Anticommutation bounds for the Kitaev model on a trivalent cage of 1 triangle, 3 quadrilaterals, 3 pentagons and 3 hexagons

With Pauli matrices X, Y, Z on 16 sites, H is the sum of
−XᵢXⱼ on i–j = 1–11, 2–3, 4–5, 6–16, 7–8, 9–10, 12–13, 14–15
−YᵢYⱼ on i–j = 1–4, 2–10, 3–8, 5–6, 7–15, 9–13, 11–12, 14–16
−3ZᵢZⱼ on i–j = 1–2, 3–4, 5–12, 6–7, 8–9, 10–11, 13–14, 15–16
Bound its lowest eigenvalue E₀.

Bounds are rounded outwards (lower ones down, upper ones up). Percentages come from the printed bounds.

The 24 terms alone give E₀ ≥ −16×1 − 8×3 = −40. If strings P anticommute in pairs, (Σ cP)² = Σ c². Split H into such groups, and add up their minima:
  −X₁X₁₁ − Y₁₁Y₁₂ − 3Z₁₀Z₁₁ ≥ −√11
  −X₂X₃ − Y₂Y₁₀ − 3Z₁Z₂ ≥ −√11
  −X₄X₅ − Y₁Y₄ − 3Z₃Z₄ ≥ −√11
  −X₆X₁₆ − Y₅Y₆ − 3Z₆Z₇ ≥ −√11
  −X₇X₈ − Y₃Y₈ − 3Z₈Z₉ ≥ −√11
  −X₉X₁₀ − Y₉Y₁₃ ≥ −√2
  −X₁₂X₁₃ − 3Z₅Z₁₂ ≥ −√10
  −X₁₄X₁₅ − Y₇Y₁₅ − 3Z₁₅Z₁₆ ≥ −√11
  −Y₁₄Y₁₆ − 3Z₁₃Z₁₄ ≥ −√10
So E₀ ≥ −6×√11 − √2 − 2×√10 ≥ −27.639.

Halving some terms between two groups does better:
  −0.5X₁X₁₁ − 0.5Y₁Y₄ − 1.5Z₁Z₂ ≥ −√2.75
  −0.5X₁X₁₁ − 0.5Y₁₁Y₁₂ − 1.5Z₁₀Z₁₁ ≥ −√2.75
  −0.5X₂X₃ − 0.5Y₂Y₁₀ − 1.5Z₁Z₂ ≥ −√2.75
  −0.5X₂X₃ − 0.5Y₃Y₈ − 1.5Z₃Z₄ ≥ −√2.75
  −0.5X₄X₅ − 0.5Y₁Y₄ − 1.5Z₃Z₄ ≥ −√2.75
  −0.5X₄X₅ − 0.5Y₅Y₆ − 1.5Z₅Z₁₂ ≥ −√2.75
  −0.5X₆X₁₆ − 0.5Y₅Y₆ − 1.5Z₆Z₇ ≥ −√2.75
  −0.5X₆X₁₆ − 0.5Y₁₄Y₁₆ − 1.5Z₁₅Z₁₆ ≥ −√2.75
  −0.5X₇X₈ − 0.5Y₃Y₈ − 1.5Z₈Z₉ ≥ −√2.75
  −0.5X₇X₈ − 0.5Y₇Y₁₅ − 1.5Z₆Z₇ ≥ −√2.75
  −0.5X₉X₁₀ − 0.5Y₂Y₁₀ − 1.5Z₁₀Z₁₁ ≥ −√2.75
  −0.5X₉X₁₀ − 0.5Y₉Y₁₃ − 1.5Z₈Z₉ ≥ −√2.75
  −0.5X₁₂X₁₃ − 0.5Y₉Y₁₃ − 1.5Z₁₃Z₁₄ ≥ −√2.75
  −0.5X₁₂X₁₃ − 0.5Y₁₁Y₁₂ − 1.5Z₅Z₁₂ ≥ −√2.75
  −0.5X₁₄X₁₅ − 0.5Y₇Y₁₅ − 1.5Z₁₅Z₁₆ ≥ −√2.75
  −0.5X₁₄X₁₅ − 0.5Y₁₄Y₁₆ − 1.5Z₁₃Z₁₄ ≥ −√2.75
So E₀ ≥ −16×√2.75 ≥ −26.533.

From above, take a stabilizer state with Z₁Z₂ = Z₃Z₄ = Z₅Z₁₂ = Z₆Z₇ = Z₈Z₉ = Z₁₀Z₁₁ = Z₁₃Z₁₄ = Z₁₅Z₁₆ = +1. The other 16 terms average 0, as each anticommutes with one of these (X₁X₁₁ with Z₁Z₂, X₂X₃ with Z₁Z₂, X₄X₅ with Z₃Z₄, X₆X₁₆ with Z₆Z₇, X₇X₈ with Z₆Z₇, X₉X₁₀ with Z₈Z₉, X₁₂X₁₃ with Z₅Z₁₂, X₁₄X₁₅ with Z₁₃Z₁₄, …). So E₀ ≤ −8×3 = −24.

A Lanczos vector on 65,536 states certifies E₀ ≤ −25.82128. Relative to that upper bound, the groups are 2.8% off and the stabilizer state 7.1%. A moment bound minimizes ⟨H⟩ requiring only ⟨O†O⟩ ≥ 0, for O in the span of 1 and:
  the 48 single Paulis (24 moments after symmetry): no gain over −40
  the 24 terms, knowing only which anticommute (Lovász): E₀ ≥ −26.533, 2.8% off
  the terms, with their true products (252 moments): E₀ ≥ −26.533, 2.8% off
  + all strings on a site or bond (376 moments, 0.2 s): E₀ ≥ −26.533, 2.8% off
  + products of touching terms (1169 moments, 0.9 s): E₀ ≥ −25.854, 0.13% off

Uncertified means of each type of term:
term | Lovász | last relaxation | a ground state
XX | 0.302 | 0.233 | 0.225
YY | 0.302 | 0.233 | 0.225
ZZ | 0.905 | 0.922 | 0.925